Casimir bounds for Mn₈ as a singly bridged double cubane

Sites 1…7 are Mn³⁺ (s = 2); site 8 is Mn²⁺ (s = 5/2). H = Σ J Sᵢ·Sⱼ over 13 bonds (model values, cm⁻¹):
J = 6 on 4–5
J = 4 on 1–2, 1–3, 1–4, 2–3, 2–4, 3–4, 5–6, 5–7, 6–7
J = 2 on 5–8, 6–8, 7–8
Bound E₀, the lowest of its 468,750 energies, by splitting H into solvable pieces.

Bounds are rounded outwards (lower ones down, upper ones up). Gaps, the slack and its shares come from the printed numbers.

If H is a sum of pieces, E₀ is at least the sum of their lowest eigenvalues. S(A) sums the spins on the sites A, so S(A)² = Σ s(s+1) + 2Σ Sᵢ·Sⱼ. Two such spins of sizes a and b, coupled to c (written a ⊗ b → c), have S(A)·S(B) = [c(c+1) − a(a+1) − b(b+1)]/2. Images are under the 12 symmetries generated by (2 3), (1 2) and (6 7).

Minimizing each bond, E₀ ≥ −9×4×2×(2 + 1) − 6×2×(2 + 1) − 3×2×2×(5/2 + 1) = −294. That would need S₄·S(1,2,3,5) = −4×6 = −24, below its minimum −18.

A star is a site with some of its neighbours. A linear program shares the couplings among stars:
  4 S₄·S(1,2,3,5) ≥ −4×2×(8 + 1) = −72
  2 S₅·S(4,6,7,8) ≥ −2×2×(17/2 + 1) = −38
  2 S₆·S(5,7,8) ≥ −2×2×(13/2 + 1) = −30; likewise S₇·S(5,6,8)
  2 S₁·S(2,3) ≥ −2×2×(4 + 1) = −20; likewise S₂·S(1,3) and S₃·S(1,2)
Pairs in several pieces get their full J: 2×2 = 4 on 1–2, 5–6, 6–7; 4 + 2 = 6 on 4–5 (and pairs equivalent by symmetry). So E₀ ≥ −72 − 38 − 2×30 − 3×20 = −230. No weights do better: ⟨Sᵢ·Sⱼ⟩ = −5 on 1–2, 1–3, 2–3, 5–8, 6–8, 7–8; −4 on 1–4, 2–4, 3–4, 5–6, 5–7; −6 on 4–5, 6–7 obeys all such inequalities at this energy. But it makes S(5,6,7,8)² = 26.75 + 2×(−2×4 − 3×5 − 6) = −31.25, below its minimum 0.75.

Adding triangles and tetrahedra:
  2 S(1,2,3,4)² ≥ 0
  S(5,6,7,8)² ≥ (1/2)×(3/2) = 0.75
  S(5,6,7)² ≥ 0
  6 S₄·S₅ ≥ −6×2×(2 + 1) = −36
Pairs in several pieces get their full J: 2×2 = 4 on 5–6, 6–7. Subtract the squares' s(s+1) terms, 14×6 + 1×8.75 = 92.75. So E₀ ≥ 0.75 − 36 − 92.75 = −128. Bicliques such as S(1,2)·S(3,4) gain nothing.

S(A)², S(B)² and S(A)·S(B) commute, so mixed pieces are solvable too, bonded or not:
  4 S₄·S(1,2,3,5) + S(1,2,3,5)² is least at 2 ⊗ 4 → 2: 4×(−10) + 20 = −20
  0.9 S₅·S(4,6,7,8) + 0.2 S(4,6,7,8)² is least at 2 ⊗ 9/2 → 5/2: 0.9×(−11) + 0.2×24.75 = −4.95
  −0.4 S₄·S(6,7,8) + 0.25 S(6,7,8)² is least at 2 ⊗ 3/2 → 7/2: −0.4×3 + 0.25×3.75 = −0.2625
  −2 S₅·S(1,2,3) + S(1,2,3)² is least at 2 ⊗ 2 → 4: −2×4 + 6 = −2
  1.1 S₅·S(4,6,7) + 0.275 S(4,6,7)² is least at 2 ⊗ 4 → 2: 1.1×(−10) + 0.275×20 = −5.5
  1.1 S₈·S(5,6,7) + S(5,6,7)² is least at 5/2 ⊗ 1 → 3/2: 1.1×(−3.5) + 2 = −1.85
  −0.55 S₄·S(6,7) + 0.275 S(6,7)² is least at 2 ⊗ 2 → 4: −0.55×4 + 0.275×6 = −0.55
Pairs in several pieces get their full J: 2×2 = 4 on 1–2; 2 − 2 = 0 on 1–5; 4 + 1.1 + 0.9 = 6 on 4–5; 0.55 + 0.4 − 0.4 − 0.55 = 0 on 4–6; 0.4 − 0.4 = 0 on 4–8; 2 + 1.1 + 0.9 = 4 on 5–6; 1.1 + 0.9 = 2 on 5–8; 2 + 2×0.55 + 0.5 + 0.4 = 4 on 6–7; 1.1 + 0.5 + 0.4 = 2 on 6–8. Subtract the squares' s(s+1) terms, 12.475×6 + 0.45×8.75 = 78.7875. So E₀ ≥ −20 − 4.95 − 0.2625 − 2 − 5.5 − 1.85 − 0.55 − 78.7875 = −113.9.

Any state's mean energy bounds E₀ from above. A collinear state with 2, 3, 5, 6 down frustrates 1–4, 2–3, 5–6, 7–8 and gives −24 − 6×16 − 2×10 + 10 + 3×16 = −82. In a coupled state Sᵢ acts as gᵢS(A) (projection theorem), with g = 1 at first. Joining A to B adds the energy K times the product S(A)·S(B), where K = Σ J gᵢgⱼ over the bonds between them:
  Align S(1,5) to 4: g = 1/2.
  S₆ with S₇, 2 ⊗ 2 → 0: product (0 − 6 − 6)/2 = −6, K = 4, energy −24.
  S₂ with S₃, 2 ⊗ 2 → 0: product (0 − 6 − 6)/2 = −6, K = 4, energy −24.
  S(1,5) with S₄, 4 ⊗ 2 → 2: product (6 − 20 − 6)/2 = −10, K = 4×(1/2) + 6×(1/2) = 5, energy −50; g scales by (20 − 10)/6 = 5/3 and −2/3.
  S(1,4,5) with S₈, 2 ⊗ 5/2 → 1/2: product (0.75 − 6 − 8.75)/2 = −7, K = 2×(5/6) = 5/3, energy −35/3.
So E₀ ≤ −2×24 − 50 − 35/3 = −329/3, with S = 1/2 carried by S(1,4,5,8).

method | certified E₀ | relative gap to −109.761
13 bonds | ≥ −294.00 | 168%
+ 46 stars | ≥ −230.00 | 110%
+ 10 triangles and tetrahedra | ≥ −128.00 | 17%
+ 6 bicliques | ≥ −128.00 | 17%
7 pieces as above | ≥ −113.90 | 3.8%
best mixed pieces found (0.1 s) | ≥ −113.58 | 3.5%
SDP, ⟨O†O⟩ ≥ 0 for O linear in the spins (12 moments, <0.1 s) | ≥ −124.38 | 13%
SDP, O quadratic (116 moments, <0.1 s) | ≥ −110.67 | 0.83%
collinear | ≤ −82.00 | 25%
coupled | ≤ −109.666 | 0.087%
matrix-product state (29 multiplets kept, S = 1/2, 2 s) | ≤ −109.761 | 0

Uncertified ⟨Sᵢ·Sⱼ⟩, averaged over images, in the matrix-product state (coupled state in brackets): −2.00 (−2.00) on 1–2, −1.67 (−1.67) on 1–4, −4.94 (−5.00) on 4–5, −0.58 (0.00) on 5–6, −4.57 (−5.83) on 5–8, −5.00 (−6.00) on 6–7, −0.57 (0.00) on 6–8. The last split's slack, −109.761 + 113.9 = 4.139, divides among its pieces by how far their means in that state (from unrounded correlations) exceed their minima:
piece | mean | minimum | share with images
1.1 S₅·S(4,6,7) + 0.275 S(4,6,7)² | −4.05 | −5.5 | 35%
1.1 S₈·S(5,6,7) + S(5,6,7)² | −0.62 | −1.85 | 30%
−0.55 S₄·S(6,7) + 0.275 S(6,7)² | 0.08 | −0.55 | 15%
−0.4 S₄·S(6,7,8) + 0.25 S(6,7,8)² | 0.27 | −0.2625 | 13%
4 S₄·S(1,2,3,5) + S(1,2,3,5)² | −19.89 | −20 | 3%
−2 S₅·S(1,2,3) + S(1,2,3)² | −1.90 | −2 | 2%
0.9 S₅·S(4,6,7,8) + 0.2 S(4,6,7,8)² | −4.869 | −4.95 | 2%